Magnetization steps of spins 3/2 on a 3×4 grid

All 12 sites have spin s = 3/2. H = Σ J Sᵢ·Sⱼ over 17 bonds:
J = 1 on 1–2, 1–5, 2–3, 2–6, 3–4, 3–7, 4–8, 5–6, 5–9, 6–7, 6–10, 7–8, 7–11, 8–12, 9–10, 10–11, 11–12
Bound the lowest energy E(S) of each total spin. With M the total Sᶻ, which M are provably the ground state's in H − hM?

Bounds on E(S) are rounded outwards (lower ones down, upper ones up), and the largest ε is rounded up. Gaps, steps and percentages come from the printed numbers.

The polarized state has E(18) = 17×2.25 = 38.25. A magnon Σ uᵢS⁻ᵢ lowers this by ε if εuᵢ = Σⱼ J sⱼ(uᵢ − uⱼ). Here Σⱼ J sⱼ is 3 on {1,4,9,12}, 4.5 on {2,3,5,8,10,11} and 6 on {6,7}, which leads to ε(ε − 3/2)(ε − 3)(ε − 9/2)²(ε − 15/2)(ε² − 6ε + 9/2)(ε² − 9ε + 63/4)(ε² − 15ε + 207/4) = 0. The largest ε is the top root of ε² − 15ε + 207/4, just under 9.6214. With each spin split into 2s spins 1/2, magnons are bosons whose hard cores and SᶻSᶻ repulsion (J > 0) only raise the energy, so E(18 − k) ≥ 38.25 − 9.6214k, and ε is the saturation field.

For S = 16, split H − 9.4M into solvable pieces, whose minima add up to a lower bound. S(A) sums the spins on the sites A, and a ⊗ b → c gives the sizes of two spins and of their sum. M′ is a piece's own M:
  0.7 S₁·S₂ − 2.1M′ is least at 3/2 ⊗ 3/2 → 2: 0.7×(−0.75) − 2.1×2 = −4.725; likewise S₃·S₄, S₉·S₁₀ and S₁₁·S₁₂
  0.2 S₆·S₇ − 0.55M′ is least at 3/2 ⊗ 3/2 → 2: 0.2×(−0.75) − 0.55×2 = −1.25
  0.3 S₂·S(1,3) − 1.35M′ is least at 3/2 ⊗ 3 → 7/2: 0.3×0 − 1.35×(7/2) = −4.725; likewise S₃·S(2,4), S₁₀·S(9,11) and S₁₁·S(10,12)
  S₅·S(1,9) − 4.9M′ is least at 3/2 ⊗ 3 → 9/2: 4.5 − 4.9×(9/2) = −17.55; likewise S₈·S(4,12)
  0.5 S₆·S(2,5) − 2.25M′ is least at 3/2 ⊗ 3 → 7/2: 0.5×0 − 2.25×(7/2) = −7.875; likewise S₆·S(5,10), S₇·S(3,8) and S₇·S(8,11)
  0.1 S₆·S(2,10) − 0.35M′ is least at 3/2 ⊗ 3 → 5/2: 0.1×(−3.5) − 0.35×(5/2) = −1.225; likewise S₇·S(3,11)
  0.4 S(2,7)·S(3,6) − 2M′ is least at 3 ⊗ 3 → 4: 0.4×(−2) − 2×4 = −8.8; likewise S(6,11)·S(7,10)
Bonds in several pieces get their full J: 0.7 + 0.3 = 1 on 1–2; 0.4 + 2×0.3 = 1 on 2–3; 0.5 + 0.4 + 0.1 = 1 on 2–6; 2×0.5 = 1 on 5–6; 2×0.4 + 0.2 = 1 on 6–7 (and bonds equivalent by symmetry). The pieces' fields total 4.9 + 2.1 + 1.35 = 8.35 on 1, 4, 9, 12; 2.25 + 2.1 + 2 + 2×1.35 + 0.35 = 9.4 on 2, 3, 10, 11; 4.9 + 2×2.25 = 9.4 on 5, 8; 2×2.25 + 2×2 + 0.55 + 0.35 = 9.4 on 6, 7. The field missing on single spins costs at most 4×1.05×(3/2) = 6.3. The sum is −4×4.725 − 1.25 − 4×4.725 − 2×17.55 − 4×7.875 − 2×1.225 − 2×8.8 − 6.3 = −132, so at M = S, E(S) ≥ −132 + 9.4S.

A moment bound minimizes ⟨H⟩ requiring only ⟨O†O⟩ ≥ 0 for spin polynomials O of a given degree, and that S² acts as S(S+1) in the moments used. From degree 2 it also uses two facts about a sector's lowest state: ⟨[H, Sᵢ·Sⱼ×Sₖ]⟩ = 0, and ⟨[O, [H, O]]⟩ ≥ 0 for O = Σ c Sᵢ·Sⱼ. At S = 16 the sizes are 22 (<0.1 s) and 621 (1 s) moments. Certified bounds on E(S), with the pieces retuned for each S:
S | multiplets | magnons ≥ | pieces ≥ | degree 1 ≥ | degree 2 ≥ | trial ≤
17 | 11 | 28.628 | 28.125 | 5.121 | 28.513 | 28.629
16 | 66 | 19.007 | 18.437 | −2.902 | 19.615 | 19.846
15 | 286 | 9.385 | 9.250 | −10.374 | 11.474 | 11.807
14 | 989 | −0.236 | 1.416 | −17.317 | 4.008 | 4.424
13 | 2871 | −9.857 | −6.250 | −23.746 | −2.846 | −2.371
12 | 7216 | −19.479 | −13.172 | −29.671 | −9.135 | −8.622
11 | 16,016 | −29.100 | −19.560 | −35.101 | −14.889 | −14.357
10 | 31,812 | −38.722 | −25.250 | −40.043 | −20.127 | −19.593
9 | 57,068 | −48.343 | −29.965 | −44.501 | −24.860 | −24.338
8 | 93,016 | −57.964 | −34.500 | −48.479 | −29.095 | −28.598
7 | 138,216 | −67.586 | −38.641 | −51.981 | −32.835 | −32.373
6 | 187,396 | −77.207 | −42.000 | −55.009 | −36.082 | −35.661
5 | 231,308 | −86.829 | −45.250 | −57.571 | −38.832 | −38.459
4 | 258,192 | −96.450 | −47.125 | −59.673 | −41.086 | −40.764
3 | 256,816 | −106.071 | −47.250 | −61.328 | −42.845 | −42.577
2 | 220,286 | −115.693 | −47.250 | −62.549 | −44.120 | −43.907
1 | 149,226 | −125.314 | −47.250 | −63.353 | −44.933 | −44.773
0 | 52,844 | −134.936 | −47.250 | −63.751 | −45.317 | −45.198

Relative to the spectrum's width, about 38.25 + 45.198 = 83.448, the worst gaps to the trial energies are 108% for magnons (at S = 0), 8.1% for pieces (at S = 5), 28% for degree 1 (at S = 17) and 0.64% for degree 2 (at S = 10).

M = S is lowest wherever its trial energy − hS is below the lower bound − hS′ of every other spin S′. That proves these steps below saturation:
  M = 0 between h = 0 and −44.933 + 45.198 = 0.265
  M = 1 between h = −44.773 + 45.317 = 0.544 and −44.12 + 44.773 = 0.653
  M = 2 between h = −43.907 + 44.933 = 1.026 and −42.845 + 43.907 = 1.062
  M = 15 between h = 11.807 − 4.008 = 7.799 and 19.615 − 11.807 = 7.808
  M = 16 between h = 19.846 − 11.474 = 8.372 and 28.628 − 19.846 = 8.782
  M = 17 between h = 28.629 − 19.615 = 9.014 and 38.25 − 28.629 = 9.621
The widest of these, at 17/18 of the full M, spans 6.3% of the saturation field. The table leaves M = 3, 4, 5, 6, 7, 8, 9, 10, 11, 12, 13 and 14 undecided. The graph is bipartite, so Lieb–Mattis gives S = 0 at h = 0 without any numerics.